Ground-state conditions on ⟨X⟩ for the transverse-field Ising ferromagnet on an eight-coordinated trigonal net, J = (−1, −1), h = 5

Spins 1/2 with Pauli matrices X, Y, Z sit on an infinite eight-coordinated trigonal net. Its 3D cell has six sites (A1 to A6), and A2(−1,0,0) is A2 shifted by (−1,0,0) cells. Each cell's 24 bonds form two symmetry classes:
class 1, J₁ = −1: A1–A2, A1–A2(−1,0,0), A1–A3, A1–A3(0,1,0), A2–A4, A2–A4(0,0,−1), A3–A5, A3–A5(0,0,−1), A4–A6, A4–A6(0,1,0), A5–A6, A5–A6(−1,0,0) (making a connected net)
class 2, J₂ = −1: A1–A2(0,0,−1), A1–A2(−1,1,0), A1–A3(0,0,1), A1–A3(−1,1,0), A2–A4(−1,0,0), A2–A4(0,1,−1), A3–A5(−1,0,0), A3–A5(0,1,−1), A4–A6(0,0,1), A4–A6(−1,1,0), A5–A6(0,0,−1), A5–A6(−1,1,0) (making separate nets)
H = Σ J ZᵢZⱼ − h Σ Xᵢ counts each bond once, with h = 5. Bound x, the mean of ⟨X⟩ over the sites, from both sides, for every periodic state that has the least energy per site, e.

Bounds and ranges are rounded outwards (lower ends down, upper ends up). Widths and percentages come from the printed numbers.

Let z₁, z₂ be the means of ⟨ZZ⟩ over each class and x that of ⟨X⟩ over the sites. Then e = −2z₁ − 2z₂ − 5x. A ground state is stationary, ⟨[H, O]⟩ = 0 for any local O. It is also stable, ⟨P†[H, P]⟩ ≥ 0, as no local operator P can lower its energy (Bratteli–Kishimoto–Robinson). Both conditions are linear in the state, so they survive averaging over symmetries.

Call A1 site 0 and its neighbours A2, A3, A2(−1,0,0), A3(0,1,0), A2(0,0,−1), A3(0,0,1), A2(−1,1,0), A3(−1,1,0) sites 1 to 8. Then
  [H, Z₀]/2i = 5Y₀
  [H, Y₀]/2i = −5Z₀ + X₀Z₁ + X₀Z₂ + X₀Z₃ + X₀Z₄ + X₀Z₅ + X₀Z₆ + X₀Z₇ + X₀Z₈
For P = aZ₀ + ibY₀, stability reads a²(5x) + 2ab(5) + b²(5x + 4z₁ + 4z₂) ≥ 0 for all real a and b. So x > 0 and, since |⟨ZZ⟩| ≤ 1, the determinant gives 5x² + 8x ≥ 5. That alone proves x ≥ 0.480.
Stationarity of Y₀Z₁, with equivalent strings merged, is
  x + 5⟨Y₀Y₁⟩ − 5z₁ + ⟨X₀Z₁Z₂⟩ + ⟨X₀Z₁Z₃⟩ + ⟨X₀Z₁Z₄⟩ + ⟨X₀Z₁Z₅⟩ + ⟨X₀Z₁Z₆⟩ + ⟨X₀Z₁Z₇⟩ + ⟨X₀Z₁Z₈⟩ = 0.

Any state bounds e from above. These repeat a unit along the given cell vectors, perhaps with commuting or disjoint gates on top, so that interval arithmetic can evaluate them on the infinite lattice.
optimized unit | repeated by | e ≤
six unentangled spins | (1,0,0) (0,1,0) (0,0,1) | −5.5625 + 10⁻⁶
six spins with 24 commuting gates exp(−iθSᶻSᶻ), one a bond, in local axes | (1,0,0) (0,1,0) (0,0,1) | −5.5844
one 16-site and one 2-site cluster | (1,1,−1) (1,−1,0) (0,1,1) | −5.5708
one 12-site cluster joined by three 4-site gates | (1,−1,0) (0,1,1) (0,1,−1) | −5.5757

The matrix ⟨P†Q⟩ over any list of operators is positive semidefinite in every state. A ground state averaged over symmetries keeps its energy, so entries can be equated under translations and 12 point operations, and many vanish or coincide by spin symmetries and time reversal. Optimizing over the remaining entries, or moments, is a semidefinite program, whose dual certificate is verified in interval arithmetic. The list is centred on A1, with 1 included, and reach is the sum of an operator's sites' distances from the centre, in bonds. This positivity uses X, Y, Z to reach 1 (27); H's own bond strings to reach 1 (8); other Pauli strings on bonds to reach 1 (64). Stability uses X, Y, Z to reach 1 (27); bond strings to reach 1 (72). The equations come from those short products O of two listed operators whose commutator needs no new moment. Each row minimizes and maximizes x, and also e where no trial energy is assumed.
row | constraints | moments | equations | x | width, of the possible 2 | e | seconds for x
1 | positivity, and e at most the unentangled state's | 150 | 0 | 0.500 to 0.874 | 19% | ≥ −5.6930 | 0.1
2 | positivity, and e at most the best trial state's | 150 | 0 | 0.517 to 0.860 | 17% | ≥ −5.6930 | 0.1
3 | positivity and stationarity, with no trial state | 150 | 4 | −0.986 to 0.986 | 99% | −5.6930 to 5.6930 | 0.1
4 | row 3, and stability for P on one site | 150 | 4 | 0.614 to 0.986 | 19% | −5.6930 to −5.0017 | 0.1
5 | row 3, and stability for sums of one-site operators | 282 | 25 | 0.622 to 0.967 | 17% | −5.6645 to −5.1469 | 0.2
6 | row 5, with bond strings in those sums | 1298 | 109 | 0.638 to 0.966 | 16% | −5.6312 to −5.1834 | 4
7 | row 6 without stationarity | 1298 | 0 | 0.637 to 0.968 | 17% | −5.6320 to −5.1746 | 3
8 | row 6, and e at most the best trial state's | 1298 | 109 | 0.638 to 0.745 | 5.4% | ≥ −5.6312 | 5
9 | row 8 with longer lists | 3480 | 109 | 0.640 to 0.677 | 1.9% | ≥ −5.6039 | 58

Row 9 takes X, Y, Z to reach 2 (147); H's own bond strings to reach 3 (64) for positivity. The trial energy alone (row 2) leaves a window of 0.343, stability and stationarity alone (row 6) leave 0.328, and together (row 8) they leave 0.107. With no wavefunction at all, the conditions prove e ≤ −5.1834, which is weaker than even the unentangled state.

The rows' certificates aren't printed. Row 9 gives the best lower bound on e, and a trial state the best upper one. So −5.6039 ≤ e ≤ −5.5844, which is 0.0219 to 0.0414 below the unentangled state's −5.5625. Quantum Monte Carlo on 1296 sites at temperature 1/10 gives an uncertified −5.5864 ± 0.0014.
The result is 0.640 ≤ x ≤ 0.677, from row 9. The unentangled state has 0.625, which is ruled out, and the best trial state has 0.643. Row 8 also bounds other symmetry-averaged means:
mean | proved range
z₁ | 0.463 to 0.602
z₂ | 0.464 to 0.602
ZZ on A1–A5(−1,1,0) (2 steps apart) | 0.431 to 0.596
ZZ on A1–A5 (2 steps apart) | 0.432 to 0.596

At other fields, row 6 needs no trial state to give:
h | x | e | width of e's range, relative to its lower end
2 | 0.251 to 0.876 | −4.2516 to −2.2961 | 46%
3 | 0.378 to 0.924 | −4.5710 to −3.2562 | 29%
4 | 0.507 to 0.951 | −5.0283 to −4.2164 | 16%
6 | 0.765 to 0.976 | −6.3778 to −6.1576 | 3.5%
7 | 0.873 to 0.982 | −7.2430 to −7.1374 | 1.5%
9 | 0.965 to 0.989 | −9.1444 to −9.1087 | 0.39%